Eight impenetrable particles of unequal masses

Point particles of masses 3, 2, 3, 3, 3, 2, 2 and 4 keep that order in a hard box of length 1. H = −Σ(1/mᵢ)∂ᵢ², and ψ vanishes at every contact, so this is a billiard in an 8-simplex. Bound its ground energy E, in units of π².

Bounds are rounded outwards (lower ones down, upper ones up). Percentages come from the printed bounds.

Equal masses m are free fermions with E = 204/m, and adding mass lowers E, so 51 ≤ E ≤ 102.

Let s₀, …, s₈ be the gaps. Their product φ is positive, and its local energy Hφ/φ, whose minimum is a lower bound (Barta), is 2/(3s₀s₁) + 1/(s₁s₂) + 2/(3s₂s₃) + 2/(3s₃s₄) + 2/(3s₄s₅) + 1/(s₅s₆) + 1/(s₆s₇) + 1/(2s₇s₈). Apply AM–GM with the weights (8, 7, 6, 6, 6, 7, 7, 7)/54. The resulting monomial is least at s = (8, 15, 13, 12, 12, 13, 14, 14, 7)/108, so π²E ≥ 8×54³/(7⁷·8⁸·12²⁴·13²⁶·14⁴⁹·15¹⁵·18¹⁸·24⁸·28⁷)^(1/54), or E ≥ 46.71.

Dropping the kinetic energy of every (k + 1)-th particle turns it into a wall that may stand anywhere. A block between walls costs e/length², and by Hölder the blocks together cost at least (Σ∛e)³. Unequal blocks are triangles and tetrahedra, certified by finite elements. Their e and all cube roots are rounded down.

k | frozen particles | blocks' masses and e | cost
1 | 1, 3, 5, 7 | (2) 1/2; (3) 1/3; (2) 1/2; (4) 1/4 | (0.793 + 0.693 + 0.793 + 0.629)³ ≥ 24.59
1 | 2, 4, 6, 8 | (3) 1/3; (3) 1/3; (3) 1/3; (2) 1/2 | (0.693 + 0.693 + 0.693 + 0.793)³ ≥ 23.68
2 | 1, 4, 7 | (2, 3) 2.062; (3, 2) 2.062; (4) 1/4 | (1.272 + 1.272 + 0.629)³ ≥ 31.94
2 | 2, 5, 8 | (3) 1/3; (3, 3) 5/3; (2, 2) 5/2 | (0.693 + 1.185 + 1.357)³ ≥ 33.85
2 | 3, 6 | (3, 2) 2.062; (3, 3) 5/3; (2, 4) 1.821 | (1.272 + 1.185 + 1.221)³ ≥ 49.75
3 | 1, 5 | (2, 3, 3) 5.427; (2, 2, 4) 5.629 | (1.757 + 1.778)³ ≥ 44.17
3 | 2, 6 | (3) 1/3; (3, 3, 3) 14/3; (2, 4) 1.821 | (0.693 + 1.671 + 1.221)³ ≥ 46.07
3 | 3, 7 | (3, 2) 2.062; (3, 3, 2) 5.427; (4) 1/4 | (1.272 + 1.757 + 0.629)³ ≥ 48.94
3 | 4, 8 | (3, 2, 3) 5.325; (3, 2, 2) 6.125 | (1.746 + 1.829)³ ≥ 45.69

Each particle moves in k of its k + 1 rows, so E ≥ 24.59 + 23.68 ≥ 48.27, E ≥ (31.94 + 33.85 + 49.75)/2 ≥ 57.77 and E ≥ (44.17 + 46.07 + 48.94 + 45.69)/3 ≥ 61.62. From above, try Πsᵃ, with a power a for each gap.

gap | adjacent Σ1/m | a | Σ(1/m)/(2a − 1) | mean s
s₀ | 1/3 | 5/4 | 2/9 | 3.5/35 = 0.100
s₁ | 1/3 + 1/2 = 5/6 | 3/2 | 5/12 | 4/35 = 0.114
s₂ | 1/2 + 1/3 = 5/6 | 3/2 | 5/12 | 4/35 = 0.114
s₃ | 1/3 + 1/3 = 2/3 | 3/2 | 1/3 | 4/35 = 0.114
s₄ | 1/3 + 1/3 = 2/3 | 3/2 | 1/3 | 4/35 = 0.114
s₅ | 1/3 + 1/2 = 5/6 | 3/2 | 5/12 | 4/35 = 0.114
s₆ | 1/2 + 1/2 = 1 | 7/4 | 2/5 | 4.5/35 = 0.129
s₇ | 1/2 + 1/4 = 3/4 | 3/2 | 3/8 | 4/35 = 0.114
s₈ | 1/4 | 1 | 1/4 | 3/35 = 0.086

With Σ(2a + 1) = 35 and the fourth column's sum, Dirichlet's integral gives π²E ≤ 34×33×(1139/360)/4. A polynomial factor improves on it:

degree | terms | E ≤ | excess over 61.62 | time
0 | 1 | 89.92 | 46% | 7 ms
1 | 9 | 89.20 | 45% | 7 ms
2 | 45 | 82.84 | 34% | 10 ms
3 | 165 | 81.31 | 32% | 60 ms

So 61.62 ≤ E ≤ 81.31, where the lower bound is that of k = 3. The last trial state has the mean gaps (0.089, 0.119, 0.120, 0.113, 0.113, 0.120, 0.129, 0.116, 0.081).